Making a bootstrap see the offset charge of a Cooper-pair box with Josephson energy −8 cos φ + 0.25 cos 3φ

An island has H = 4(n − g)² + V in units of e²/2C, with V = −8 cos φ + 0.25 cos 3φ and offset charge g = 0.4. The phase has period 2π, and n = −i d/dφ counts Cooper pairs, with no cut-off. Bound the ground energy E₀.

Bounds, including those on ε and the shift, are rounded outwards (lower ones down, upper ones up). Gaps and percentages come from the printed numbers.

The charging energy is 4n² − 3.2n + 0.64. With u = exp(iφ), n − g has the same commutators as n, so squares alone can't prove more than the ground energy at g = 0. But charges are integers, which makes P = n(n − 1) nonnegative.

The bound that ignores the offset is min ε, where ε is the local energy of any exp F at g = 0. Take
  F = 0.93 cos φ − 0.01 cos 3φ
  ∂F = −0.93 sin φ + 0.03 sin 3φ
  ε = −1.7316 − 4.28 cos φ + 1.8414 cos 2φ − 0.11 cos 3φ − 0.1116 cos 4φ + 0.0018 cos 6φ
A sum of squares proves ε ≥ −4.63, so E₀ ≥ −4.63. On the charge states −1, 0, 1, 2,
  H = [7.84, −4, 0, 0.125; −4, 0.64, −4, 0; 0, −4, 1.44, −4; 0.125, 0, −4, 10.24],
and the vector (0.33, 1, 0.88, 0.24) gives E₀ ≤ −4.199.

Level L imposes ⟨O†O⟩ ≥ 0 on products of up to L of V's exponentials, or up to L − 1 and one charge, and ⟨O†PO⟩ ≥ 0 on products of up to L − 1. The duals are checked exactly. The gap is the distance to the best upper bound, relative to the shift E₀(g) − E₀(0) ≈ 0.0196.

L | free moments | lower bound without P | with P | gap | seconds
1 | 9 | −4.703 | −4.703 | 24 | 0.02
2 | 26 | −4.262 | −4.256 | 0.79 | 0.04
3 | 44 | −4.260053 | −4.240447 | 6.4×10⁻⁴ | 0.1
4 | 62 | −4.26003319 | −4.240434513 | 2.0×10⁻⁷ | 0.4

A trial state with |n| ≤ 30 gives E₀ ≤ −4.240434509. At g = 0, the last bound without P and a similar trial state put E₀(0) in [−4.26003319, −4.260033054], so the shift lies in [0.019598541, 0.019598681]. At level 2 the heaviest term with P is about 0.68 O†PO, with O ≈ 1 − 0.3u − 0.3u⁻¹, rounded to tenths and without any smaller terms.

kept at level 3 (selected cases) | lower bound | part of the full gain
no P | −4.26006 | 0%
only ⟨P⟩ ≥ 0 | −4.26006 | 0%
⟨O†PO⟩ with up to one exponential | −4.25346 | 33.7%
everything | −4.24045 | 100%

The last optimum without P has ⟨n⟩ = g and ⟨n(n − 1)⟩ = 0.17, so ⟨P⟩ ≥ 0 by itself doesn't exclude it.

As the offset varies:

g | E₀, from level 3 and a trial state
0.1 | [−4.25813, −4.25798]
0.2 | [−4.25274, −4.25259]
0.3 | [−4.245957, −4.245891]
0.5 | [−4.2383457, −4.2383419]